Density-matrix conditions for a 12-site piece of the triangular lattice in the Hubbard model

The sites, with one orbital each, lie on a triangular grid:

 1   2       3   4
   5   6   7   8   9  10
        11          12

The 18 nearest-neighbour bonds are 1–2, 3–4, 5–6–7–8–9–10, 1–5, 2–5, 2–6, 3–7, 3–8, 4–8, 4–9, 6–11, 7–11, 9–12 and 10–12. The Hamiltonian is H = −t Σ hᵢⱼ + U Σ nᵢ↑nᵢ↓, where hᵢⱼ = Σσ (c†ᵢσ cⱼσ + h.c.) hops along a bond. Here t = 1 and U = 2, so energies are in units of t.

We bound E₀, the lowest energy of this finite lattice model with six electrons and any spin, by minimizing ⟨H⟩ under conditions that every two-electron density matrix obeys. The dual solutions are verified in interval arithmetic.

Bounds are rounded outwards (lower ones down, upper ones up). Gaps and percentages come from the printed numbers, and those marked ≤ are rounded up.

The one-electron levels are −3.272, −2.711, −1.878, −1.183, 0.230, 0.575, 0.768, 1 (twice), 1.629, 1.841 and 2, so six free electrons close a shell below a gap of 0.695. The best determinant found gives E₀ ≤ −14.1565 and a Lanczos vector of spin 0 over 48,400 determinants gives E₀ ≤ −14.4272, a correlation energy of 0.2707.

Averaged over spin rotations and the four permutations of the sites that preserve H, the one- and two-electron density matrices have 2967 distinct entries, which fix ⟨H⟩ and are tied by ⟨Σnᵢ⟩ = 6 and ⟨c†c(Σnᵢ − 6)⟩ = 0. Condition D asks for ⟨A†A⟩ ≥ 0 for every combination A of products cc, which gives blocks of 78 singlet and 66 triplet pairs. Alone, it lets all 15 electron pairs take the ground state of two electrons with the one-body terms divided by 5. That energy is at least −1.2305 for a singlet and −1.1966 for a triplet, so E₀ ≥ 15×(−1.2305) = −18.4575. This puts 5.30 electrons in one orbital.

Q does the same for c†c†, and G for c†c less a constant, with 144 charge and 144 spin operators. T1 and T2 ask for ⟨A†A + AA†⟩ ≥ 0 with A made of ccc or of c†cc, in which three-electron terms cancel. Here their terms lie on at most two sites or on one of the 26 connected triples. Symmetry splits the blocks further.

conditions | largest block | seconds | E₀ ≥ | gap/correlation energy
DQ | 57 | 12 | −14.926 | 184%
DG | 102 | 20 | −14.4652 | 14%
DQG | 102 | 22 | −14.4528 | 9.5%
DQG + T1 | 131 | 31 | −14.4528 | 9.5%
DQG + T2 terms within a bond | 102 | 20 | −14.4527 | 9.4%
DQG + T2 terms on any two sites | 286 | 31 | −14.4505 | 8.6%
DQG + T1 + T2 | 403 | 53 | −14.4409 | 5.1%

The optima found violate the missing conditions by these lowest eigenvalues, for A with a unit vector of coefficients over distinct products of spin orbitals.

optimum | Q (singlet, triplet) | G (charge, spin) | T1 (spin ½, 3/2) | T2 (spin ½, 3/2)
D | −1.9, −1.9 | −3.1, −11 | −1.6, −1.2 | −5.6, −5.5
DQ | imposed | −0.042, −0.096 | −0.019, −0.0052 | −0.085, −0.087
DG | −0.021, ≥ 0 | imposed | −0.0072, ≥ 0 | −0.0060, −0.0012
DQG | imposed | imposed | ≥ 0, ≥ 0 | −0.0020, −0.00098
DQG + T1 | imposed | imposed | imposed | −0.0020, −0.00098

Taking one block out of DQG lowers its unrounded bound by 0.180 for G's spin block, 0.108 for D's singlets, 0.012 for Q's singlets, 0.010 for G's charge block and 0.007 for D's triplets, and by under 0.001 for Q's triplets. Some of the uncertified optimal moments compare with the symmetry-averaged trial state's as follows.

moment | DQ | DQG | all five | trial state
⟨n₁⟩ | 0.400 | 0.403 | 0.403 | 0.403
⟨n₂⟩ | 0.557 | 0.552 | 0.553 | 0.554
⟨n₃⟩ | 0.471 | 0.467 | 0.467 | 0.467
⟨n₄⟩ | 0.406 | 0.404 | 0.403 | 0.401
⟨n₆⟩ | 0.543 | 0.541 | 0.539 | 0.537
⟨n₁↑n₁↓⟩ | 0.007 | 0.022 | 0.023 | 0.023
⟨n₂↑n₂↓⟩ | 0.021 | 0.052 | 0.052 | 0.053
⟨n₃↑n₃↓⟩ | 0.012 | 0.034 | 0.035 | 0.036
⟨n₄↑n₄↓⟩ | 0.006 | 0.025 | 0.026 | 0.027
⟨n₆↑n₆↓⟩ | 0.019 | 0.049 | 0.051 | 0.052
⟨h₁₂⟩ | 0.904 | 0.910 | 0.911 | 0.913
⟨h₂₅⟩ | 1.077 | 1.085 | 1.086 | 1.089
⟨h₂₆⟩ | 0.875 | 0.872 | 0.873 | 0.874
⟨h₃₄⟩ | 0.709 | 0.708 | 0.709 | 0.707
⟨h₃₇⟩ | 0.896 | 0.897 | 0.898 | 0.902
⟨S₁·S₂⟩ | −0.113 | −0.087 | −0.087 | −0.088
⟨S₂·S₅⟩ | −0.191 | −0.133 | −0.134 | −0.134
⟨S₂·S₆⟩ | −0.117 | −0.084 | −0.083 | −0.082
⟨S₃·S₄⟩ | −0.061 | −0.051 | −0.051 | −0.050
natural occupation 2 | 1.982 | 1.979 | 1.978 | 1.977
natural occupation 3 | 1.911 | 1.939 | 1.945 | 1.957
natural occupation 4 | 0.018 | 0.033 | 0.032 | 0.027
natural occupation 5 | 0.018 | 0.012 | 0.011 | 0.010

As the electron number N varies, the first three rungs give these lower bounds.

N | best determinant | trial spin | E₀ ≤ | DQ | DG | DQG | last gap/correlation energy
2 | −6.30224 | 0 | −6.35958 | −6.35960 | −6.35959 | −6.35959 | ≤0.02%
3 | −8.8779 | 1/2 | −8.9478 | −9.002 | −8.9569 | −8.9520 | 6.0%
4 | −11.1953 | 0 | −11.3396 | −11.499 | −11.3468 | −11.3446 | 3.5%
5 | −12.814 | 1/2 | −12.986 | −13.295 | −13.022 | −13.012 | 15%
6 | −14.1565 | 0 | −14.4272 | −14.926 | −14.4652 | −14.4528 | 9.5%
7 | −14.907 | 1/2 | −15.232 | −15.993 | −15.322 | −15.294 | 19%
8 | −15.405 | 0 | −15.857 | −16.877 | −15.935 | −15.910 | 12%